How much charge puts ClC²²⁺'s 1sσ level at −175.78125?

An electron in ℝ³ has H = −½Δ − λ(17/r_A + 6/r_B) in atomic units, with A and B fixed 0.08 apart. 1sσ is the lowest level with axial angular momentum 0. We enclose the coupling λ at which its energy is −175.78125.

Bounds are rounded outwards (lower ones down, upper ones up), and the denominator ⟨P·WP⟩ is rounded down. Gaps come from the printed bounds.

Put ξ = (r_A+r_B)/0.08, η = (r_B−r_A)/0.08 and ψ = e^(−0.75ξ)P(ξ,η). Times 2r_Ar_B, the equation becomes LP = λWP, with W = 1.84ξ + 0.88η ≥ 0.96 and
LP = −(ξ²−1)(P_ξξ − 1.5P_ξ) − 2ξ(P_ξ − 0.75P) − (1−η²)(P_ηη − 0.5625P) + 2ηP_η.
L is symmetric for the weight e^(−1.5ξ), under which ξ and η are independent, with ⟨ξ⟩ = 5/3, ⟨ξ²⟩ = 29/9, ⟨ξ³⟩ = 67/9, ⟨ξ⁴⟩ = 563/27, ⟨η²⟩ = 1/3, ⟨η⁴⟩ = 1/5, ⟨η⁶⟩ = 1/7 and ⟨η⁸⟩ = 1/9.

λ is the lowest eigenvalue of this problem, and Temple's bound needs a floor ρ under the second. The values of 1/λ are the eigenvalues of the attraction relative to −½Δ + 175.78125. For one charge Z they are (4/75)Z times 1 (once), 1/2, 1/3, …, from hydrogen's levels at m = 0. By Weyl's inequality, the sum's second is at most A's second plus B's first. So 1/λ₂ ≤ (68/75)(1/2) + (8/25)(1), and ρ = 75/58 will do. Adding the two top ones already gives λ ≥ 75/92.

L acts as
L(1) = 0.5625 + 1.5ξ − 0.5625η²,
L(η) = 2.5625η + 1.5ξη − 0.5625η³,
L(η²) = −2 + 6.5625η² + 1.5ξη² − 0.5625η⁴,
L(ξ) = −1.5 − 1.4375ξ + 3ξ² − 0.5625ξη²,
so P = 26 + ξ + 11η + 4η² has LP = 5.125 + 37.5625ξ + 28.1875η + 3ξ² + 16.5ξη + 11.625η² + 5.4375ξη² − 6.1875η³ − 2.25η⁴ and WP = 47.84ξ + 22.88η + 1.84ξ² + 21.12ξη + 9.68η² + 7.36ξη² + 3.52η³.
Then ⟨P·LP⟩/⟨P·WP⟩ ≈ 2652.375/2951.031, the mean, is between 0.89879 and 0.8988, so λ ≤ 0.8988. The residual f = LP − 0.9WP is
5.125 − 5.4935ξ + 7.5955η + 1.344ξ² − 2.508ξη + 2.913η² − 1.1865ξη² − 9.3555η³ − 2.25η⁴.
Averaged over η, f² is about 35.303 − 70.020ξ + 52.079ξ² − 15.830ξ³ + 1.8063ξ⁴, and its exact coefficients give ⟨f²⟩ ≤ 6.24. The variance is at most ⟨f²/W⟩/⟨P·WP⟩, and W ≥ 0.96 puts that under 6.24/(0.96×2951.031) ≤ 0.00221. Temple's bound, mean − variance/(ρ − mean), is λ ≥ 0.89879 − 0.00221/(75/58 − 0.8988) ≥ 0.8931.

Goerisch's device recovers what W ≥ 0.96 wastes: for any polynomial w, ⟨f²/W⟩ ≤ 2⟨fw⟩ − ⟨Ww²⟩ + ⟨(f−Ww)²⟩/0.96. From 6.50 at w = 0, the best w of degrees (0,1) in ξ and η gives 4.40 (λ ≥ 0.89500), (1,2) gives 3.59 (λ ≥ 0.89570), (1,4) gives 2.42 (λ ≥ 0.89671), (2,6) gives 1.84 (λ ≥ 0.89720) and (4,8) gives 1.66 (λ ≥ 0.89736).

At w = 0, dropping any term but the 26 from 26 + ξ + 11η + 4η² leaves [0.703, 0.935] without 11η, [0.846, 0.902] without 4η² and [0.888, 0.900] without ξ.

Lehmann's method maximizes Temple's bound over all P of given degrees in ξ and η, still with ρ = 75/58. The small w has the same degrees as P, and the large w, which the gap refers to, one more in ξ and two more in η. Each row raises whichever degree turns out to help more.
degrees | λ ≥ (small w) | λ ≥ (large w) | λ ≤ | gap/λ | time
(0,0) | 0.693 | 0.837 | 0.938 | 11% | 2 ms
(0,1) | 0.850 | 0.881 | 0.903 | 2.4% | 3 ms
(0,2) | 0.8901 | 0.8954 | 0.8992 | 0.42% | 5 ms
(1,2) | 0.8960 | 0.8974 | 0.8985 | 0.12% | 10 ms
(1,3) | 0.89755 | 0.89802 | 0.89840 | 0.042% | 20 ms
(2,3) | 0.898179 | 0.898282 | 0.898367 | 0.0095% | 50 ms
(3,3) | 0.898288 | 0.898330 | 0.898363 | 0.0037% | 70 ms
(3,4) | 0.898329 | 0.898346 | 0.898362 | 0.0018% | 0.1 s
(4,4) | 0.8983527 | 0.8983570 | 0.8983613 | 0.00048% | 0.2 s

By scaling, charges 17 and 6 at the distance 0.08λ have the energy (−175.78125)/λ². By the virial theorem, distance times energy falls as they part, so ClC²²⁺ at 0.08 has 1sσ below (−175.78125)/0.898362 ≤ −195.6.